Temple's inequality for a Coulomb-plus-linear potential in three dimensions

(a) A particle in three dimensions has H = −∇² + V with V = r/5 − 6/r (ħ²/2m = 1). E₀ is its lowest energy with angular momentum ℓ = 1. Enclose E₀ from the mean and variance of H in simple states, with a proved bound on the next level.
(b) As in (a), with V = r/2 − 6/r.
(c) As in (a), with V = r − 6/r.

Bounds are rounded outwards (lower ones down, upper ones up), ρ is rounded down, and energy variances are rounded up. Gaps and percentages come from the rounded numbers as printed.

(a) Writing ψ = rYf(r), with Y a spherical harmonic, makes f a radial function in 5 dimensions, with ∇²f = f″ + 4f′/r and weight r⁴.

Let E₁ be the next level in this sector. The Coulomb potential V₀ = −8/r has levels eₙ = −16/(n + 2)². Since
  r(V − V₀ − 5/4) = r²/5 − 5r/4 + 2 = (1/5)(r − 25/8)² + 3/64 ≥ 0
min–max gives E₁ ≥ −16/9 + 5/4 = −19/36.

If E₁ ≥ ρ, then (H − E₀)(H − ρ) ≥ 0, so a state of mean energy η < ρ and variance σ² gives Temple's bounds η − σ²/(ρ − η) ≤ E₀ ≤ η. Take ρ = −9/16.

For f = (1 + 3r/10)φ with φ = e^(−9r/5), (H + 2)f = (3r²/50 − 43r/250 + 1/5)φ. Averaging over the normalized φ², ⟨rⁿ⁺¹⟩/⟨rⁿ⟩ = 5(n + 5)/18, so ⟨r⟩ = 25/18, ⟨r²⟩ = 125/54, ⟨r³⟩ = 4375/972 and ⟨r⁴⟩ = 21875/2187. Then
  ‖f‖² = ⟨9r²/100 + 3r/5 + 1⟩ = 5/24 + 5/6 + 1 = 49/24
  (f, (H + 2)f) = ⟨9r³/500 + 21r²/2500 − 14r/125 + 1/5⟩ = 35/432 + 7/360 − 7/45 + 1/5 = 313/2160
  ‖(H + 2)f‖² = ⟨9r⁴/2500 − 129r³/6250 + 3349r²/62500 − 43r/625 + 1/25⟩ = 35/972 − 301/3240 + 3349/27000 − 43/450 + 1/25 = 352/30375
so η = −2 + (313/2160)/(49/24) = −8507/4410 and σ² = (352/30375)/(49/24) − (313/4410)² < 0.000639. Thus E₀ ≥ −8507/4410 − 0.000639/(−9/16 + 8507/4410) > −1.9294926.

For f = (1 + r/2 + r²/10)φ with φ = e^(−2r), (H + 2)f = (r³/50 − r²/10 + r/5)φ. Averaging over the normalized φ², ⟨rⁿ⁺¹⟩/⟨rⁿ⟩ = (n + 5)/4, so ⟨r⟩ = 5/4, ⟨r²⟩ = 15/8, ⟨r³⟩ = 105/32, ⟨r⁴⟩ = 105/16, ⟨r⁵⟩ = 945/64 and ⟨r⁶⟩ = 4725/128. Then
  ‖f‖² = ⟨r⁴/100 + r³/10 + 9r²/20 + r + 1⟩ = 21/320 + 21/64 + 27/32 + 5/4 + 1 = 279/80
  (f, (H + 2)f) = ⟨r⁵/500 − r³/100 + r/5⟩ = 189/6400 − 21/640 + 1/4 = 1579/6400
  ‖(H + 2)f‖² = ⟨r⁶/2500 − r⁵/250 + 9r⁴/500 − r³/25 + r²/25⟩ = 189/12800 − 189/3200 + 189/1600 − 21/160 + 3/40 = 9/512
so η = −2 + (1579/6400)/(279/80) = −43061/22320 and σ² = (9/512)/(279/80) − (1579/22320)² < 0.0000357. Thus E₀ ≥ −43061/22320 − 0.0000357/(−9/16 + 43061/22320) > −1.9292824.

So −1.9292824 ≤ E₀ ≤ −1.9292562, a gap of 0.0010% of the kinetic energy (2.55). Numerically (uncertified) E₀ ≈ −1.92926471. On the same scale the lower bounds −1.9294926 and −1.9292824 miss it by 0.0089% and 0.00069%, and the upper bounds −1.9290249 and −1.9292562 by 0.0094% and 0.00033%. Weinstein's η − σ, which is first order in σ, gives only E₀ ≥ −1.9352313 for the last state.

(b) The Coulomb potential V₀ = −8/r has levels eₙ = −16/(n + 2)². Since
  r(V − V₀ − 2) = r²/2 − 2r + 2 = (1/2)(r − 2)² ≥ 0
min–max gives E₁ ≥ −16/9 + 2 = 2/9.

Take ρ = 2/9.

For f = φ = e^(−5r/3), (H + 25/9)f = (r/2 + 2/(3r))φ. Averaging over the normalized φ², ⟨rⁿ⁺¹⟩/⟨rⁿ⟩ = 3(n + 5)/10, so ⟨1/r²⟩ = 25/27, ⟨1/r⟩ = 5/6, ⟨r⟩ = 3/2 and ⟨r²⟩ = 27/10. Then
  (f, (H + 25/9)f) = ⟨r/2 + 2/(3r)⟩ = 3/4 + 5/9 = 47/36
  ‖(H + 25/9)f‖² = ⟨r²/4 + 2/3 + 4/(9r²)⟩ = 27/40 + 2/3 + 100/243 = 17041/9720
so η = −25/9 + 47/36 = −53/36 and σ² = 17041/9720 − (47/36)² = 947/19440. Thus E₀ ≥ −53/36 − (947/19440)/(2/9 + 53/36) > −1.5010.

For f = (1 + r/2)φ with φ = e^(−2r), (H + 1)f = (r²/4 − r)φ. Averaging over the normalized φ², ⟨rⁿ⁺¹⟩/⟨rⁿ⟩ = (n + 5)/4, so ⟨r⟩ = 5/4, ⟨r²⟩ = 15/8, ⟨r³⟩ = 105/32 and ⟨r⁴⟩ = 105/16. Then
  ‖f‖² = ⟨r²/4 + r + 1⟩ = 15/32 + 5/4 + 1 = 87/32
  (f, (H + 1)f) = ⟨r³/8 − r²/4 − r⟩ = 105/256 − 15/32 − 5/4 = −335/256
  ‖(H + 1)f‖² = ⟨r⁴/16 − r³/2 + r²⟩ = 105/256 − 105/64 + 15/8 = 165/256
so η = −1 + (−335/256)/(87/32) = −1031/696 and σ² = (165/256)/(87/32) − (335/696)² < 0.0054. Thus E₀ ≥ −1031/696 − 0.0054/(2/9 + 1031/696) > −1.4845.

So −1.4845 ≤ E₀ ≤ −1.4813, a gap of 0.11% of the kinetic energy (2.92). Numerically (uncertified) E₀ ≈ −1.48268. On the same scale the lower bounds −1.5010 and −1.4845 miss it by 0.63% and 0.062%, and the upper bounds −1.4722 and −1.4813 by 0.36% and 0.047%. Weinstein's η − σ, which is first order in σ, gives only E₀ ≥ −1.5549 for the last state.

(c) The Coulomb potential V₀ = −10/r has levels eₙ = −25/(n + 2)². Since
  r(V − V₀ − 4) = r² − 4r + 4 = (r − 2)² ≥ 0
min–max gives E₁ ≥ −25/9 + 4 = 11/9.

Take ρ = 11/9.

For f = φ = e^(−7r/4), (H + 49/16)f = (r + 1/r)φ. Averaging over the normalized φ², ⟨rⁿ⁺¹⟩/⟨rⁿ⟩ = 2(n + 5)/7, so ⟨1/r²⟩ = 49/48, ⟨1/r⟩ = 7/8, ⟨r⟩ = 10/7 and ⟨r²⟩ = 120/49. Then
  (f, (H + 49/16)f) = ⟨r + 1/r⟩ = 10/7 + 7/8 = 129/56
  ‖(H + 49/16)f‖² = ⟨r² + 2 + 1/r²⟩ = 120/49 + 2 + 49/48 = 12865/2352
so η = −49/16 + 129/56 = −85/112 and σ² = 12865/2352 − (129/56)² = 1537/9408. Thus E₀ ≥ −85/112 − (1537/9408)/(11/9 + 85/112) > −0.8414.

For f = (1 + r)φ with φ = e^(−7r/3), (H + 1)f = (r² − 31r/9 + 32/9 − 2/(3r))φ. Averaging over the normalized φ², ⟨rⁿ⁺¹⟩/⟨rⁿ⟩ = 3(n + 5)/14, so ⟨1/r²⟩ = 49/27, ⟨1/r⟩ = 7/6, ⟨r⟩ = 15/14, ⟨r²⟩ = 135/98, ⟨r³⟩ = 405/196 and ⟨r⁴⟩ = 1215/343. Then
  ‖f‖² = ⟨r² + 2r + 1⟩ = 135/98 + 15/7 + 1 = 443/98
  (f, (H + 1)f) = ⟨r³ − 22r²/9 + r/9 + 26/9 − 2/(3r)⟩ = 405/196 − 165/49 + 5/42 + 26/9 − 7/9 = 1639/1764
  ‖(H + 1)f‖² = ⟨r⁴ − 62r³/9 + 1537r²/81 − 2092r/81 + 1396/81 − 128/(27r) + 4/(9r²)⟩ = 1215/343 − 1395/98 + 7685/294 − 5230/189 + 1396/81 − 448/81 + 196/243 = 23785/83349
so η = −1 + (1639/1764)/(443/98) = −6335/7974 and σ² = (23785/83349)/(443/98) − (1639/7974)² < 0.0209. Thus E₀ ≥ −6335/7974 − 0.0209/(11/9 + 6335/7974) > −0.8049.

So −0.8049 ≤ E₀ ≤ −0.7944, a gap of 0.31% of the kinetic energy (3.43). Numerically (uncertified) E₀ ≈ −0.79719. On the same scale the lower bounds −0.8414 and −0.8049 miss it by 1.3% and 0.22%, and the upper bounds −0.7589 and −0.7944 by 1.1% and 0.081%. Weinstein's η − σ, which is first order in σ, gives only E₀ ≥ −0.9391 for the last state.